A Peierls distortion of the Hubbard model with exchange on the cross-linked ladder at n = 1

Spin-½ electrons move on an infinite one-dimensional lattice with sites A, B, C and D in each cell. Each cell's bonds, with the far end's cell offset in brackets, are of three types:
  α (legs): A–C, B–D, C–A(1), D–B(1), with t = 1, J = −1
  β (rungs): A–B, C–D, with t = 1, J = −1
  γ (diagonals): A–D, B–C, C–B(1), D–A(1), with t = −0.2, J = −0.04
Each site has five bonds.

  H = Σ_bonds [−t T_ij + J S_i·S_j] + Σ_sites U d_i,

with T_ij = Σ_σ (c†_iσ c_jσ + h.c.), n_i = n_i↑ + n_i↓, d_i = n_i↑ n_i↓ and S_i the spin at i. Here U = 2. There is n = 1 electron per site, and e is the ground-state energy per site. A static distortion multiplies t by 1 + u on A–C and D–B(1), and by 1 − u on B–D and C–A(1), at an elastic cost Ku² per site, with |u| ≤ 1. For which K does the minimum of Φ = e(u) + Ku² provably lie at u ≠ 0, and where?

Bounds on e, Φ and |u| are rounded outwards (lower ones down, upper ones up), and the limits on K down. Gaps come from the printed numbers.

Lower bounds come from Anderson's argument. In a symmetry-averaged state equivalent terms have equal means, so one cell of H − μ Σ n_i has the same mean as any cluster operator h with the same total coefficient for each type of term. That mean is at least the lowest level of h over all particle numbers. All sites are equivalent. At u ≠ 0 only the symmetries that keep the distortion count, so some types split. The coefficients are optimized on the sites A0 B0 C0 D0, and then on A0 B0 C0 D0 A1 B1 C1 D1, there with T_ij and S_i·S_j allowed on further pairs, in 8 s a point. Sites are named by position, so B1 is site B of cell 1. Upper bounds are from matrix-product states of bond dimension up to 56. The gap between the two is given relative to the energy 0.830 that the undistorted trial state gains over uncorrelated sites, filled at random so as to minimize just the on-site terms. These have energy 0.

At u = 0, with sites numbered from 1 as listed, the coefficients on four sites, at μ = 0.32, round to
  h = −4(T_13 + T_24)/2 − 2(T_12 + T_34)/2 + 0.8(T_14 + T_23)/2 − 4(S_1·S_3 + S_2·S_4)/2 − 2(S_1·S_2 + S_3·S_4)/2 − 0.16(S_1·S_4 + S_2·S_3)/2 + 8(d_1 + d_2 + d_3 + d_4)/4 − 1.28(n_1 + n_2 + n_3 + n_4)/4.
With 0, 1, 2, … electrons the lowest levels are about 0.00, −2.92, −4.95, −5.835, −5.841, −5.27, −3.73, 0.36, 5.44. The proved minimum gives e ≥ [−5.8408 + 0.32 × 4]/4 ≥ −1.141.

At u = 0.5, the coefficients on four sites, at μ = 0.47, round to
  h = −3 T_13 − T_24 − 2(T_12 + T_34)/2 + 0.8(T_14 + T_23)/2 − 2 S_1·S_3 − 2 S_2·S_4 − 2(S_1·S_2 + S_3·S_4)/2 − 0.16(S_1·S_4 + S_2·S_3)/2 + 7.7(d_1 + d_3)/2 + 0.3(d_2 + d_4)/2 − 2.11(n_1 + n_3)/2 + 0.23(n_2 + n_4)/2.
The levels are about 0.00, −4.16, −6.08, −6.676, −6.689, −6.653, −6.03, −1.95, 4.24. The proved minimum gives e ≥ [−6.6888 + 0.47 × 4]/4 ≥ −1.203.

The table's other lower bounds, including all those on 8 sites, come from separate certificates that are not shown. Unless stated otherwise, what follows uses the better lower bound in each row.
u | lower bound, 4 sites | lower bound, 8 sites | upper bound | gap
0 | −1.141 | −0.914 | −0.830 | 10%
0.1 | −1.141 | −0.921 | – | –
0.2 | −1.141 | −0.941 | −0.886 | 6.6%
0.3 | −1.149 | −0.976 | −0.934 | 5.1%
0.4 | −1.170 | −1.024 | −0.992 | 3.9%
0.5 | −1.203 | −1.085 | −1.059 | 3.1%
0.6 | −1.246 | −1.153 | −1.132 | 2.5%
0.8 | −1.369 | −1.307 | −1.297 | 1.2%
1 | −1.550 | −1.490 | – | –

The lattice distorts if some trial state has Φ below the lower bound at u = 0:
  u = 0.2: −0.886 is too high
  u = 0.3: (−0.914 + 0.934)/0.3² proves it for K < 0.222
  u = 0.4: (−0.914 + 0.992)/0.4² proves it for K < 0.487
  u = 0.5: (−0.914 + 1.059)/0.5² proves it for K < 0.580
  u = 0.6: (−0.914 + 1.132)/0.6² proves it for K < 0.605
  u = 0.8: (−0.914 + 1.297)/0.8² proves it for K < 0.598
So u ≠ 0 for every K < 0.605. The bound from four sites would reach K < 0.243. If the trial energy at u = 0 were exact, the limit would be 1.400.

A symmetry reverses u, and e is concave in u since H is linear in it. So between grid points e lies above the chords of the lower bounds. At K = 0.48 the best trial state has Φ ≤ −1.297 + 0.48 × 0.8² ≤ −0.989.
range of u | slope of the chord | Φ is at least | verdict
0 to 0.1 | −0.07 | −0.917 | excluded
0.1 to 0.2 | −0.2 | −0.922 | excluded
0.2 to 0.3 | −0.35 | −0.933 | excluded
0.3 to 0.4 | −0.48 | −0.948 | excluded
0.4 to 0.5 | −0.61 | −0.965 | excluded
0.5 to 0.6 | −0.68 | −0.981 | excluded
0.6 to 0.8 | −0.77 | −1.000 | possible
0.8 to 1 | −0.915 | −1.012 | possible
Solving for the crossings, and rounding outwards, leaves 0.65 ≤ |u| ≤ 1.

At K = 0.33, u = 0.8 gives Φ ≤ −1.085, which leaves 0.75 ≤ |u| ≤ 1. At K = 1, u = 0.2 gives Φ ≤ −0.846, which leaves |u| ≤ 0.47. At K = 3, u = 0 gives Φ ≤ −0.830, which leaves |u| ≤ 0.2.